Bose–Hubbard model on the four-dimensional hypercubic lattice at fixed chemical potential: moment bootstrap

Each site of the infinite four-dimensional hypercubic lattice holds any number of bosons, n = b†b. A site has 8 neighbours.
H = −Σ_⟨ij⟩ (b_i†b_j + h.c.) + 6 Σ n_i(n_i − 1) − 5 Σ n_i.
Bound e, the lowest energy per site over all particle numbers.

Bounds and proved ranges are rounded outwards (lower ends down, upper ends up). Gaps come from the rounded bounds.

For a first lower bound, dropping (b_i − b_j)†(b_i − b_j) ≥ 0 from every bond leaves 6n(n − 1) − 13n on each site. For n = 0, 1, 2, … this convex function starts 0, −13, −14, −3, 20, so e ≥ −14.

Trial states give the upper bounds −9.70 from a mean-field product with ⟨n⟩ = 1.37 and |⟨b⟩| = 1.08; −9.73 from a product of clusters of 4 sites.

The bootstrap works with the moments of a large periodic lattice's ground state, which stays a ground state when averaged over the space group, complex conjugation and the global phase. Let 1 be a neighbour of site 0, and average over the choices. Then
e = −5⟨n⟩ + 6⟨b†²b²⟩ − 8⟨b₀†b₁⟩.
Minimizing this under constraints that the ground state obeys gives a lower bound. For any operators O, the matrix ⟨O†O′⟩ is positive (positivity), and ⟨[H, O]⟩ = 0 (stationarity). As no O can lower the energy, the matrix G(O, O′) = ½⟨O†[H, O′] + O′†[H, O]⟩ is positive too (stability). For example,
G(b, b) = 5⟨n⟩ − 12⟨b†²b²⟩ + 8⟨b₀†b₁⟩
G(b†, b†) = −5 + 19⟨n⟩ + 12⟨b†²b²⟩ − 8⟨b₀†b₁⟩
G(n, n) = 8⟨b₀†b₁⟩
G(b², b²) = −2⟨b†²b²⟩ − 24⟨b†³b³⟩ + 16⟨b₀†²b₀b₁⟩
G(b†b², b†b²) = −7⟨b†²b²⟩ − 31⟨b†³b³⟩ − 12⟨b†⁴b⁴⟩ + 16⟨b₀†²b₀b₁⟩ + 8⟨b₀†³b₀²b₁⟩
G(b†², b†²) = 4 + 152⟨n⟩ + 146⟨b†²b²⟩ + 24⟨b†³b³⟩ − 32⟨b₀†b₁⟩ − 16⟨b₀†²b₀b₁⟩
G(b, b†b²) = −7⟨b†²b²⟩ − 12⟨b†³b³⟩ + 8⟨b₀†²b₀b₁⟩

The first rung is positivity for the operators 1, b₀², b₀³, and b, b† and n on site 0 and its 8 neighbours. Later rungs add stationarity and stability, which grow with the moments in use, and these groups of operators with their adjoints (not counting any that the first rung has):
hops (16 operators): b_i†b_j, n_j on bonds at site 0
cubics (82 operators): b_i, n_i b_i, n_i b_j, b_i†b_j² on the hops' bonds
pairs (33 operators): b_i², b_i b_j there
quartics (49 operators): b_i†²b_i², b_i†²b_i b_j, n_i n_j there
integers: ⟨O†(n₀ − m)(n₀ − m − 1)O′⟩ is positive, for m = 0…3 and O of degree 2 or less
Each dual certificate is checked in interval arithmetic. Its residual is controlled by a priori bounds ⟨b†ᵏbᵏ⟩ ≤ 2.1, 2.3, 2.1, 2.5, … for k = 1, 2, …, which follow from G(bᵏ, bᵏ) ≥ 0.

Each row keeps the earlier constraints. Where there was a choice, the first column shows the gap that each candidate would leave, and the best was taken. Gaps to −9.73 are relative to the size of the best trial state's hopping energy, which is 9.41.
gap if added | added | moments | largest matrix | e ≥ | gap | seconds (other candidates excluded)
– | first rung | 9 | 10 | −15.05 | 57% | 0.03
– | stationarity and stability | 15 | 10 | −15.05 | 57% | 0.03
hops 11%, cubics 16%, pairs 57%, quartics 40%, integers 45% | hops | 58 | 26 | −10.76 | 11% | 0.09
cubics 6.4%, pairs 7.9%, quartics 5.3%, integers 11% | quartics | 138 | 75 | −10.23 | 5.3% | 0.3
cubics 4.5%, pairs 5.3%, integers 4.9% | cubics | 355 | 75 | −10.15 | 4.5% | 2
pairs 4.4%, integers 4.4% | integers | 355 | 75 | −10.14 | 4.4% | 2
– | pairs | 355 | 75 | −10.14 | 4.4% | 2
The last rung has 25 stationarity equations. Its gap is 8.3% without stability, 6.6% without hops, 6.4%* without quartics, 4.9% without cubics and still 4.4% without any one of stationarity, integers or pairs. An asterisk means that the solver stalled short of the optimum, and the entry is the best that was certified with those constraints or some of them.

Some optimal moments of the first and last rungs follow. They are uncertified, and quantities at an optimum use their unrounded values. Extremizing a moment on the last rung, with the energy held below the best trial state's, proves a range for it. A dash marks a first-rung moment that isn't in e.
moment | first rung | last rung | proved range
⟨n⟩ | 1.58 | 1.39 | 1.25 to 1.47
⟨b†²b²⟩ | 0.92 | 1.08 | 0.79 to 1.25
⟨b₀†b₁⟩ | 1.58 | 1.21 | 1.02 to 1.28
⟨n₀n₁⟩ | – | 1.86 | 1.51 to 2.09
⟨b†³b³⟩ | – | 0.41 | 0.23 to 0.53
At the last optimum, G(b, b†b²)² ≤ G(b, b) G(b†b², b†b²) reads 2.26² ≤ 3.66 × 4.09. The density is strictly between 1 and 2, which excludes a Mott insulator of integer filling. In all, −10.14 ≤ e ≤ −9.73. Fitted to the last rung's moments, the operator A ≈ b₀ + 0.7n₀b₀ − 0.19 Σ_j b_j + 0.022n₀ Σ_j b_j − 0.049 Σ_j n_j b_j has ⟨A†A⟩ = 0.000036 before rounding, against 1.4 for its first term alone, so its square is a nearly tight constraint.

With stationarity, stability, hops, quartics and cubics added, at other chemical potentials:
coefficient of Σ n | e ≥ | trial state's e | ⟨n⟩
1 | −3.41 | −3.10 | 0.69 to 0.95
−2 | −6.38 | −6.01 | 0.97 to 1.22
−8 | −14.70 | −14.24 | 1.51 to 1.75
−11 | −20.04 | −19.54 | 1.77 to 2.01